Blume–Capel model on the fcc lattice of corners and face centres, with J₁, J₁′, J₂ and D

The infinite fcc lattice of corners and face centres consists of the integer points (x, y, z) with no odd coordinate (type A) or two (type B), with metric R² = x² + y² + z². Each site has a spin S = 0 or ±1, and H = Σ J SᵢSⱼ + Σ D Sᵢ², counting each pair once, with couplings labelled by symmetry class.

class | R² | example | pairs per site
1 | 2 | (0,0,0) to (1,1,0), A–B | 3
1′ | 2 | (1,1,0) to (1,0,1), B–B | 3
2 | 4 | (−1,1,0) to (1,1,0), B–B, ends share 2 class-1 neighbours | 3/2

Bound the ground-state energy per site, E₀, for (J₁, J₁′, J₂, D) = (2, 1, 1, −1), (3, 1, 1, 1) and (−8, 5, 4, 10).

With spatial averages Q = ⟨S²⟩ and C = ⟨SᵢSⱼ⟩, the energy per site is E = 3J₁C₁ + 3J₁′C₁′ + (3/2)J₂C₂ + (1/4)DQ_A + (3/4)DQ_B. An inequality that holds in every state of a small cluster can be averaged over all the cluster's symmetry images. That makes it a linear constraint on these moments in any configuration, periodic or not. Below, a, b, c, … are the values on a cluster's sites, in order, and brackets give the classes of their pairs. Each step adds a constraint that the last optimum violates, and minimizes E again. The steps were picked from a wider search, with the final certificate known.

For (2, 1, 1, −1), E = −(1/4)Q_A − (3/4)Q_B + 6C₁ + 3C₁′ + (3/2)C₂. Term by term, E ≥ −23/2 at the moments (Q_A, Q_B, C₁, C₁′, C₂) = (1, 1, −1, −1, −1).
On the equilateral triangle a (0,0,0), b (1,1,0), c (1,0,1) [types ABB; ab, ac in class 1; bc in 1′], ab + ac + bc ≥ −1 in all 3³ states, so L₁ = 1 + 2C₁ + C₁′ ≥ 0. It was −2 at the last optimum; now linear programming gives E ≥ −11/2 at (1, 1, −1, 1, −1).
On the right triangle a (0,0,0), b (−1,1,0), c (1,1,0) [types ABB; ab, ac in 1; bc in 2], ab + ac + bc ≥ −1 in all 3³ states, so L₂ = 1 + 2C₁ + C₂ ≥ 0. It was −2, but (1, 1, 0, −1, −1) still reaches −11/2.
On (1,1,0), (1,0,1), (0,1,1) [types BBB; all pairs in class 1′], ab + ac + bc ≥ −1 in all 3³ states, so L₃ = 1 + 3C₁′ ≥ 0. It was −2; now E ≥ −9/2 at (1, 1, −1/3, −1/3, −1/3).
On a (1,0,−1), b (1,−1,0), c (0,0,0), d (1,1,0), e (1,0,1) [types BBABB], add these lines, whose means follow the arrows:
  ac + bc + cd + ce → 4C₁
  ab + ad + be + de → 4C₁′
  ae + bd → 2C₂
Over 3⁵ states the least sum is −2, so L₄ = 1 + 2C₁ + 2C₁′ + C₂ ≥ 0. It was −2/3; now E ≥ −4 at (1, 1, −1/2, 0, 0).
The certificate is E + 4 = (3/2)L₁ + (3/4)L₂ + (3/4)L₄ + (1/4)(1 − Q_A) + (3/4)(1 − Q_B), in which no term is negative. From above, a search of periodic cells suggests S = +1 at (0,0,0), (2,0,0), (0,2,0), (2,2,0), (3,3,0), (0,1,1), (2,1,1), (0,0,2), (2,0,2), (0,2,2), (2,2,2), (3,3,2), (1,0,3), (1,2,3); otherwise S = −1, with periods (4,0,0), (0,4,0), (0,0,4) (32-site cell). Per cell SᵢSⱼ sums to −48 over 96, 0 over 96 and 0 over 48 pairs, which matches the optimum, so E₀ = −4.
Relative to the ordering energy (a uniformly random configuration’s energy minus this one’s), −2/3 + 4 = 10/3, the gap went 225%, 45%, 45%, 15%, 0, and dropping one constraint reopens it to 45% (L₁), 45% (L₂) or 15% (L₄). For general couplings the multipliers are (3J₁ − 3J₂)/2 on L₁, (3J₁ − 6J₁′ + 3J₂)/4 on L₂, (6J₁′ + 3J₂ − 3J₁)/4 on L₄, −D/4 on (1 − Q_A) and −3D/4 on (1 − Q_B). Varying J₂ alone, the proof holds for 0 ≤ J₂ ≤ 2. Below 0 the structure is beaten by S = −1 on type A and S = +1 on type B, with moments (1, 1, −1, 1, 1).

For (3, 1, 1, 1), E = (1/4)Q_A + (3/4)Q_B + 9C₁ + 3C₁′ + (3/2)C₂. With L₁ to L₄, E ≥ −9/2 at (0, 0, −1, 1, 1).
On (0,0,0), (1,1,0) [types AB; in class 1], b² + ab ≥ 0 in all 3² states, so L₅ = Q_B + C₁ ≥ 0. It was −1; now E ≥ −33/8 at (0, 1/2, −1/2, 0, 0).
On the sites of L₅, a² + ab ≥ 0 in all 3² states, so L₆ = Q_A + C₁ ≥ 0. It was −1/2; now E ≥ −4 at (1/2, 1/2, −1/2, 0, 0).
On the sites of L₁, 2a² + b² + c² + 3ab + 3ac + 2bc ≥ 0 in all 3³ states, so L₇ = Q_A + Q_B + 3C₁ + C₁′ ≥ 0. It was −1/2; now E ≥ −31/8 at (1, 1/2, −1/2, 0, 0).
On the sites of L₄, add:
  6c² → 6Q_A
  a² + b² + d² + e² → 4Q_B
  5(ac + bc + cd + ce) → 20C₁
  2(ab + ad + be + de) → 8C₁′
  2(ae + bd) → 4C₂
Over 3⁵ states the least sum is 0, so L₈ = 3Q_A + 2Q_B + 10C₁ + 4C₁′ + 2C₂ ≥ 0. It was −1; now E ≥ −59/16 at (1, 3/4, −3/4, 1/2, 1/2).
The certificate is E + 59/16 = (9/4)L₁ + (9/8)L₂ + (3/8)L₅ + (3/16)L₈ + (5/16)(1 − Q_A). Take S = 0 at (3,3,0), (0,1,1), (2,1,1), (3,3,2), (1,0,3), (1,2,3); S = −1 at (0,0,0), (2,0,0), (0,2,0), (2,2,0), (0,0,2), (2,0,2), (0,2,2), (2,2,2); otherwise S = +1, with periods (4,0,0), (0,4,0), (0,0,4) (32-site cell). Per cell SᵢSⱼ sums to −72 over 96, 48 over 96 and 24 over 48 pairs, which matches the optimum, so E₀ = −59/16.
Relative to the ordering energy, 2/3 + 59/16 = 209/48, the gap went 19%, 10%, 7.2%, 4.3%, 0, and dropping one constraint reopens it to 7.2% (L₁), 13% (L₂) or 4.3% (L₈). Dropping just L₅ costs nothing. The simpler choice of S = 0 at (0,1,1); S = −1 at (0,0,0), (0,0,2); otherwise S = +1, with periods (2,2,0), (2,0,2), (0,2,2) (8-site cell) has moments (1, 5/6, −5/6, 2/3, 2/3), so the certificate's nonzero term is L₈ = 1/3, and it lies (3/16)·(1/3) = 1/16 above the lower bound.

For (−8, 5, 4, 10), E = (5/2)Q_A + (15/2)Q_B − 24C₁ + 15C₁′ + 6C₂. With L₁ to L₈, E ≥ −35 at (0, 0, 1, −1/3, −1).
On (1,1,0), (1,0,1) [types BB; in class 1′], a² + b² + 2ab ≥ 0 in all 3² states, so L₉ = Q_B + C₁′ ≥ 0. It was −1/3; now E ≥ −65/2 at (0, 1/3, 1, −1/3, −1).
On the sites of L₅, a² − ab ≥ 0 in all 3² states, so L₁₀ = Q_A − C₁ ≥ 0. It was −1; now E ≥ −30 at (1, 1/3, 1, −1/3, −1).
On the regular tetrahedron a (0,0,0), b (1,1,0), c (1,0,1), d (0,1,1) [types ABBB], add:
  2a² → 2Q_A
  b² + c² + d² → 3Q_B
  −3(ab + ac + ad) → −9C₁
  2(bc + bd + cd) → 6C₁′
Over 3⁴ states the least sum is 0, so L₁₁ = 2Q_A + 3Q_B − 9C₁ + 6C₁′ ≥ 0. It was −8; now E ≥ −10 at (1, 1/3, 1, 1, −1).
On the sites of L₄, add:
  2c² → 2Q_A
  a² + b² + d² + e² → 4Q_B
  −3(ac + bc + cd + ce) → −12C₁
  2(ab + ad + be + de) → 8C₁′
  2(ae + bd) → 4C₂
Over 3⁵ states the least sum is 0, so L₁₂ = Q_A + 2Q_B − 6C₁ + 4C₁′ + 2C₂ ≥ 0. It was −7/3; now E ≥ −3 at (1, 1/3, 1, 1, 1/6).
On the sites of L₄, add:
  6c² → 6Q_A
  a² + b² + d² + e² → 4Q_B
  −5(ac + bc + cd + ce) → −20C₁
  2(ab + ad + be + de) → 8C₁′
  2(ae + bd) → 4C₂
Over 3⁵ states the least sum is 0, so L₁₃ = 3Q_A + 2Q_B − 10C₁ + 4C₁′ + 2C₂ ≥ 0. It was −2; now E ≥ −9/4 at (1, 0, 1/2, 5/12, 1/6).
The certificate is E + 9/4 = (1/2)L₁₁ + (21/8)L₁₂ + (3/8)L₁₃ + (9/4)(1 − Q_A). Take S = 0 at (1,0,−1), (1,1,0), (0,1,1), (0,3,1), (1,1,2), (1,0,3); otherwise S = −1, with periods (2,2,0), (2,−2,0), (2,0,4) (16-site cell). Per cell SᵢSⱼ sums to 24 over 48, 8 over 48 and 4 over 24 pairs, and the moments are (1, 1/2, 1/2, 1/6, 1/6), so E₀ = −9/4.
Relative to the ordering energy, 20/3 + 9/4 = 107/12, the gap went 367%, 339%, 311%, 87%, 8.4%, 0, and dropping one constraint reopens it to 14% (L₁₁), 45% (L₁₂) or 8.4% (L₁₃). The simpler choice of S = 0 at (1,0,1), (0,1,1), (1,1,2); otherwise S = −1, with periods (2,2,0), (2,0,2), (0,2,2) (8-site cell) has moments (1, 1/2, 1/2, 1/4, 0), so the certificate's nonzero term is L₁₁ = 1/2, and it lies (1/2)·(1/2) = 1/4 above the lower bound.

The searches whose results were kept took 0.2 s, with candidate clusters and inequalities already listed.